Weighted clusters for the spin-1/2 Heisenberg model on a modulated face-centred cubic lattice, J = (−0.5, 1, 0.5, 0.4)

Spins 1/2 sit on an infinite face-centred cubic lattice with a periodic pattern of couplings. Its 3D cell has four sites (A, B1, B2, C), and B1(0,1,0) is B1 shifted by (0,1,0) cells. Each cell's 24 bonds form four symmetry classes:
class 1, J₁ = −0.5: A–B1, A–B1(0,1,0), A–B1(0,0,1), A–B1(1,0,1), A–B2, A–B2(−1,0,0), A–B2(0,0,1), A–B2(0,−1,1) (making a connected net)
class 2, J₂ = 1: B1–C, B1–C(−1,0,0), B1–C(−1,0,−1), B1–C(−1,1,−1), B2–C, B2–C(0,1,0), B2–C(0,1,−1), B2–C(−1,1,−1) (making a connected net)
class 3, J₃ = 0.5: A–C, A–C(−1,0,0), A–C(0,1,0), A–C(−1,1,0) (making sheets)
class 4, J₄ = 0.4: B1–B2, B1–B2(−1,0,0), B1–B2(0,−1,0), B1–B2(−1,−1,0) (making sheets)
H = Σ J Sᵢ·Sⱼ counts each bond once, with ħ = 1. Bound the ground-state energy per site, e.

Bounds are rounded outwards (lower ones down, upper ones up), and a tiny safety margin can shift even round values. Gaps and percentages come from the printed numbers.

Let c₁, c₂, c₃, c₄ be the means of ⟨S·S⟩ over each class. Then e = −c₁ + 2c₂ + 0.5 c₃ + 0.4 c₄. Adding angular momenta shows −c₁ ≥ −1/4 on a bond, 8c₂ ≥ −5/2 on an eight-arm star, 8c₂ + 4c₃ ≥ −7/2 on a twelve-arm star and 2c₂ + c₄ ≥ −3/4 on a triangle (B1, B2, C). Multiplying by 1, 0.025, 0.125 and 0.4 and summing gives e ≥ −1.0500.

Any state bounds e from above. These repeat a unit along the given cell vectors, perhaps with commuting or disjoint gates on top, so that interval arithmetic can evaluate them on the infinite lattice.
optimized unit | repeated by | e ≤
four unentangled spins | (1,0,0) (0,1,0) (0,0,1) | −0.775 + 10⁻⁶
four spins with 24 commuting gates exp(−iθSᶻSᶻ), one a bond, in local axes | (1,0,0) (0,1,0) (0,0,1) | −0.8584
one 16-site cluster | (1,1,−1) (1,0,1) (1,−2,1) | −0.8192
one 16-site cluster joined by three 4-site and one 3-site gate | (1,1,−1) (1,0,1) (1,−2,1) | −0.8429

For Anderson's cluster bound, spread one cell's total couplings, −4 for c₁, 8 for c₂, 2 for c₃ and 1.6 for c₄, over the matching terms in a cluster, to make an operator W. Averaged over its symmetry copies, ⟨W⟩ = 4e in the ground state, so e ≥ λ/4 for its lowest eigenvalue λ. The weights can be tuned, and other terms added with weights that cancel over equivalent places, since neither changes that average. These are six of 50 clusters tried with tuned weights, each the best trade-off of bound and simplicity in its size range, except V, picked as a weaker contrast:
I, a class-3 bond with four of its 18 neighbours: A, C, B1, B2, B1(1,0,1), B2(0,−1,1)
II, a class-3 bond with six of its 18 neighbours: A, C, A(1,0,0), A(0,−1,0), B1, B2, B1(1,0,1), B2(0,−1,1)
III, a tetrahedron with seven of its 24 neighbours: A, B1, B2, C, A(0,0,−1), B1(1,0,0), B2(0,−1,0), A(1,0,0), A(0,−1,0), B1(1,0,1), B2(0,−1,1)
IV, C with its twelve neighbours: C, A, A(1,0,0), A(0,−1,0), A(1,−1,0), B1, B2, B1(1,0,0), B2(0,−1,0), B1(1,0,1), B2(0,−1,1), B1(1,−1,1), B2(1,−1,1)
V, A with its twelve neighbours: A, C, C(−1,0,0), C(0,1,0), C(−1,1,0), B1, B2, B1(0,1,0), B1(0,0,1), B2(−1,0,0), B2(0,0,1), B1(1,0,1), B2(0,−1,1)
VI, C with its twelve neighbours and two further sites: C, B1, B2, B1(1,0,0), B2(0,−1,0), B1(1,0,1), B2(0,−1,1), B1(1,−1,1), B2(1,−1,1), A(0,0,−1), A(1,−1,1), A, A(1,0,0), A(0,−1,0), A(1,−1,0)

The table has certified lower bounds on e, with the number of free weights in brackets. The gap is from a row's best bound to the best trial state's energy, relative to that energy's magnitude, 0.8584.
cluster | sites | bonds by class | equal weights | tuned weights | added pair terms | added four-site terms | gap | seconds
I | 6 | 4+4+1+2 | −1.0251 | none free | none free | none free | 19% | <0.1
II | 8 | 8+4+3+2 | −0.9877 | −0.9876 (2) | none free | −0.9876 (5) | 15% | 0.3
III | 11 | 14+6+3+5 | −0.9225 | −0.9195 (12) | −0.9195 (17) | not run | 7.1% | 0.4
IV | 13 | 16+8+4+8 | −0.8869 | none free | none free | none free | 3.3% | 0.3
V | 13 | 8+16+4+8 | −0.9988 | none free | none free | none free | 16% | 0.3
VI | 15 | 24+8+4+8 | −0.8858 | −0.8836 (1) | none free | not run | 2.9% | 5
On VI, tuned weights close 8.0% of the gap from −0.8858 and added pair terms none. The 11 sites of III beat the 13 of V by 0.0793.

Number the sites of IV from 1 to 13. Equal weights put −0.25 for c₁ on 2–6, 2–7, 2–10, 2–11, 3–7, 3–8, 3–10, 3–13, 4–6, 4–9, 4–11, 4–12, 5–8, 5–9, 5–12, 5–13; 1 for c₂ on 1–6, 1–7, 1–8, 1–9, 1–10, 1–11, 1–12, 1–13; 0.5 for c₃ on 1–2, 1–3, 1–4, 1–5; 0.2 for c₄ on 6–7, 6–9, 7–8, 8–9, 10–11, 10–13, 11–12, 12–13. For total Sᶻ = 7/2, 9/2, 11/2, 13/2, W's lowest levels are −3.5475, −3.5475, −3.5475, 1.9000, and no other sector goes below the least of them. Interval Cholesky factorization proves W ≥ −3.5475, so e ≥ −0.8869.

The best lower bound is the table's entry for VI with tuned weights, whose certificate isn't printed. So −0.8836 ≤ e ≤ −0.8584, which is 0.0834 to 0.1086 below the unentangled state's −0.775. Diagonalizing 20 sites with periods (2,0,1) (1,−2,1) (0,1,1) gives an uncertified −0.8781.
uncertified mean | optimum of cluster VI | best trial state | difference × coefficient in e
c₁ | 0.2472 | 0.2422 | 0.0050
c₂ | −0.3047 | −0.2901 | 0.0292
c₃ | −0.2537 | −0.2641 | −0.0052
c₄ | 0.2500 | 0.2397 | −0.0041
The last column adds up to 0.0249, which differs from cluster VI's gap of 0.0252 owing to rounding.

Reusing cluster IV, without added terms, at other values of J₄ gives these bounds, beside its uncertified means:
J₄ | e ≥ | c₁ | c₂ | c₃ | c₄
−0.2 | −1.0369 | 0.25 | −0.30 | −0.26 | 0.25
0 | −0.9869 | 0.25 | −0.30 | −0.26 | 0.25
0.2 | −0.9369 | 0.25 | −0.30 | −0.26 | 0.25
0.6 | −0.8369 | 0.25 | −0.30 | −0.26 | 0.25
0.8 | −0.8038 | 0.12 | −0.17 | −0.27 | −0.25
1.2 | −0.9038 | 0.12 | −0.17 | −0.27 | −0.25
Used as a trial state at another J₄, the original ground state has energy e + (c₄)(J₄ − 0.4), which can't be below that row's bound. Since e ≤ −0.8584, J₄ = 0.8 gives c₄ ≥ (−0.8038 + 0.8584)/0.4 ≥ 0.136.